The saturation field of the spin-½ Heisenberg J₁–J₂ chain with ring exchange

Each site n ∈ ℤ has a spin Sₙ of length ½ (ħ = 1), and

H = H₀ − h Sᶻ_total, with H₀ = Σₙ [Sₙ·Sₙ₊₁ + Sₙ·Sₙ₊₂ − 0.2 R(Sₙ, Sₙ₊₁, Sₙ₊₃, Sₙ₊₂)],

where R is the cyclic permutation of four spins plus its inverse. Bracket h_sat, the least h at which the polarized state is a ground state.

Bounds, and their ratios to the one-magnon threshold h₁, are rounded outwards (lower ones down, upper ones up). Those ratios and the excesses come from the printed numbers.

The polarized state has ⟨H₀⟩ = 2 × 1/4 − 0.2 × 2 = 0.1 per site. A magnon (one spin lowered by a step) of momentum k costs h + T(k), with T(k) = −0.4 + 0.2 cos k + 0.2 cos 2k.

With u = cos k, h + T = h + 0.4u² + 0.2u − 0.6. This is h at k = 0 and h − 0.4 at k = π. Over all k, the largest root in h occurs at cos k = −1/4. Below it a magnon lowers the energy, so h_sat ≥ h₁ = 0.625, where h + T = 0.4(u + 0.25)².

N magnons that change H₀ by E prove h_sat ≥ −E/N. On Bloch sums of the magnon pairs S₁S₂, S₁S₄, S₁S₆ and S₁S₈ with momentum π, H₀ changes by [[−2, 1, 0, 0], [1, −1.2, 0.2, 0], [0, 0.2, −0.8, 0.2], [0, 0, 0.2, −0.8]], with lowest level at most −2.6838, so h_sat ≥ 1.3419, above h₁. Each row below limits the span from the first magnon to the last, in sites, which cramps the larger N.

N | greatest span | states | momentum | mean span | h_sat ≥ | above h₁?
2 | 48 | 48 | π | 1.6 | 1.3419 | yes
3 | 24 | 276 | 0.21π | 4.1 | 1.2757 | yes
4 | 16 | 560 | 0 | 7.3 | 1.3611 | yes
5 | 12 | 495 | π | 8.4 | 1.3610 | yes
6 | 12 | 792 | 0.51π | 10.5 | 1.3343 | yes

The four magnons favour S₁S₂S₆S₇ (9.9%), S₁S₂S₅S₆ (9.4%) and S₁S₂S₇S₈ (8.2%), with the rest spread over other configurations. A matrix-product state of bond dimension 16 has ⟨H₀⟩ ≤ −0.53805 and ⟨Sᶻ⟩ ≥ 0.04879 per site, which gives h_sat ≥ (0.1 + 0.53805)/(0.5 − 0.04879) ≥ 1.4140.

From above, H is the sum of the translates of

K = (1/3) (S₁·S₂ + S₂·S₃ + S₃·S₄) + (1/2) (S₁·S₃ + S₂·S₄) − (1/5) R(S₁, S₂, S₄, S₃) − h[(1/4) (Sᶻ₁ + Sᶻ₂ + Sᶻ₃ + Sᶻ₄)],

whose polarized state lies below all its states with 1, 2, 3 and 4 magnons beyond h ≈ 1.479, 2.532, 0.493 and 0.000, so h_sat ≤ 2.532. Longer runs of sites, and added terms that cancel between translates, give these upper bounds:

cluster | equal shares | best terms added | excess over 1.4140 | time
S₁…S₄ | 2.532 | 2.10001 | 49% | 0.06 s
S₁…S₅ | 2.308 | 1.710 | 21% | 0.07 s
S₁…S₆ | 2.038 | 1.615 | 14% | 0.1 s
S₁…S₇ | 1.820 | 1.519 | 7.4% | 0.2 s
S₁…S₈ | 1.784 | 1.488 | 5.2% | 2 s

So 1.4140 ≤ h_sat ≤ 1.488, which is 2.2 to 2.4 times h₁. The lower bound comes from the matrix-product state, and the upper from the row S₁…S₈, by separate certificates that are not printed.